Young-diagram inequalities for the SU(4) diamond chain

For each n ∈ ℤ, the sites aₙ, bₙ and cₙ have four states (colours), P swaps two sites, and

H = Σₙ [2 [P(aₙ, bₙ) + P(aₙ, cₙ) + P(bₙ, aₙ₊₁) + P(cₙ, aₙ₊₁)] + P(bₙ, cₙ)].

Bound the ground-state energy per cell, e, in exact rationals.

Bounds and percentage ranges are rounded outwards (lower ends down, upper ends up), but values after ≈ are rounded to the nearest. The gap and percentages come from the printed bounds.

Averaged over n, let x = ⟨P(aₙ, bₙ) + P(aₙ, cₙ) + P(bₙ, aₙ₊₁) + P(cₙ, aₙ₊₁)⟩/4 and y = ⟨P(bₙ, cₙ)⟩, so that e = 8x + y. A block here is two groups of sites, with one coupling inside each and one between them. The sum P(A) of all swaps in a group equals Σ(column − row) over the boxes of its Young diagram, which has at most four rows and is written by row lengths. The swaps across are P(A; B) = P(A ∪ B) − P(A) − P(B), and α⊗β → γ gives the diagrams of A, B and A ∪ B. A block's lowest level, averaged over its images under the lattice's symmetries, is a linear inequality on the means, and a linear program combines these.

Single bonds give x ≥ −1 and y ≥ −1, so e ≥ −8 − 1 = −9. Such blocks of three or four gain nothing in x and y alone.

Blocks of five sites:
- P(b₁, c₁, b₂, c₂; a₂) is least for [211]⊗[1] → [2111], at −5 + 2 = −3, so x ≥ −3/4 (the last optimum had −1).
Then e = 8x + y ≥ −6 − 1 = −7. An optimal point is x = −3/4, y = −1. Such blocks of six gain nothing in x and y alone.

Bring in the uncoupled p = ⟨P(bₙ, cₙ₊₁) + P(cₙ, bₙ₊₁)⟩/2, q = ⟨P(aₙ, aₙ₊₁)⟩, r = ⟨P(bₙ, bₙ₊₁) + P(cₙ, cₙ₊₁)⟩/2 and t = ⟨P(aₙ, bₙ₊₁) + P(aₙ, cₙ₊₁) + P(bₙ, aₙ₊₂) + P(cₙ, aₙ₊₂)⟩/4, which must cancel in the end:
- 2P(b₁, c₁, a₂, c₂; a₁, b₂) + 3P(b₁, c₁, a₂, c₂) is least for [1111]⊗[11] → [2211], at 2(−5 + 6 + 1) + 3×(−6) = −14, tied with [1111]⊗[2] → [3111] and [211]⊗[2] → [2211], so 15x + 5y + 5p + 2q + 5r + 2t ≥ −14.
- 2P(c₁, b₂; a₂) − P(c₁, b₂) is least for [11]⊗[1] → [111], at 2(−3 + 1) − (−1) = −3, tied with [2]⊗[1] → [21], so 4x − p ≥ −3.
- 2P(a₁, a₂; b₁) − P(a₁, a₂) is least for [11]⊗[1] → [111], at 2(−3 + 1) − (−1) = −3, tied with [2]⊗[1] → [21], so 4x − q ≥ −3.
- 2P(b₁, b₂; a₂) − P(b₁, b₂) is least for [11]⊗[1] → [111], at 2(−3 + 1) − (−1) = −3, tied with [2]⊗[1] → [21], so 4x − r ≥ −3.
- −2P(b₂, c₂; a₁) + P(b₂, c₂) is least for [11]⊗[1] → [21], at −2(0 + 1) + (−1) = −3, tied with [2]⊗[1] → [3], so y − 4t ≥ −3.
Then e = (8/63)(15x + 5y + 5p + 2q + 5r + 2t) + (40/63)(4x − p) + (16/63)(4x − q) + (40/63)(4x − r) + (19/63)y + (4/63)(y − 4t) ≥ −16/9 − 40/21 − 16/21 − 40/21 − 19/63 − 4/21 = −431/63 ≈ −6.8413. An optimal point is x = −46/63, y = −1, p = 5/63, q = 5/63, r = 5/63, t = 1/2.

All two-group blocks of up to six among seven consecutive sites (ordered a₁, b₁, c₁, a₂, …), with 9 unknowns, stay at −431/63. The uncoupled p, q, r and t were picked with hindsight, by trying subsets of the means in this program's certificate.

From above, take products of antisymmetrized blocks. A swap is −1 inside one, and between blocks its mean is the chance of equal colours. Periods of 1, 2, 3 and 4 cells were searched.
- Single sites, repeated every cell: give colour 1 to a₁, colour 2 to b₁ and colour 3 to c₁. Then x = 0 and y = 0, so e ≤ 0.
- Pairs, repeated every four cells: antisymmetrize a₁b₁ in colours {1, 2}, c₁a₂ in colours {3, 4}, b₂c₂ in colours {1, 2}, a₃b₃ in colours {3, 4}, c₃a₄ in colours {1, 2} and b₄c₄ in colours {3, 4}. Then x = (−4×1 + 12×0)/16 = −1/4 and y = (2×0 − 2×1)/4 = −1/2, so e ≤ −5/2 = −2.5.
- Up to four sites, repeated every four cells: antisymmetrize a₁b₁c₁a₂ in a singlet, b₂c₂a₃b₃ in a singlet and c₃a₄b₄c₄ in a singlet. Then x = (−10×1 + 6×1/4)/16 = −17/32 and y = (−3×1 + 1/4)/4 = −11/16, so e ≤ −79/16 = −4.9375.

Numerically, weighted clusters of 8 sites certify e ≥ −6.505 (1 s for the best cluster tried), and a matrix-product state of bond dimension 32 certifies e ≤ −5.957 (7 s). The gap between the rational bounds −431/63 and −79/16 is 1.90, about 23% of the best upper bound's depth below the infinite-temperature energy of 2.25. By the numerical bounds, the rational lower bound's own error is 17 to 47% of that gap.

The matrix-product state has x = −0.620, y = −0.999, p = 0.208, q = 0.055, r = 0.208 and t = 0.322 (uncertified).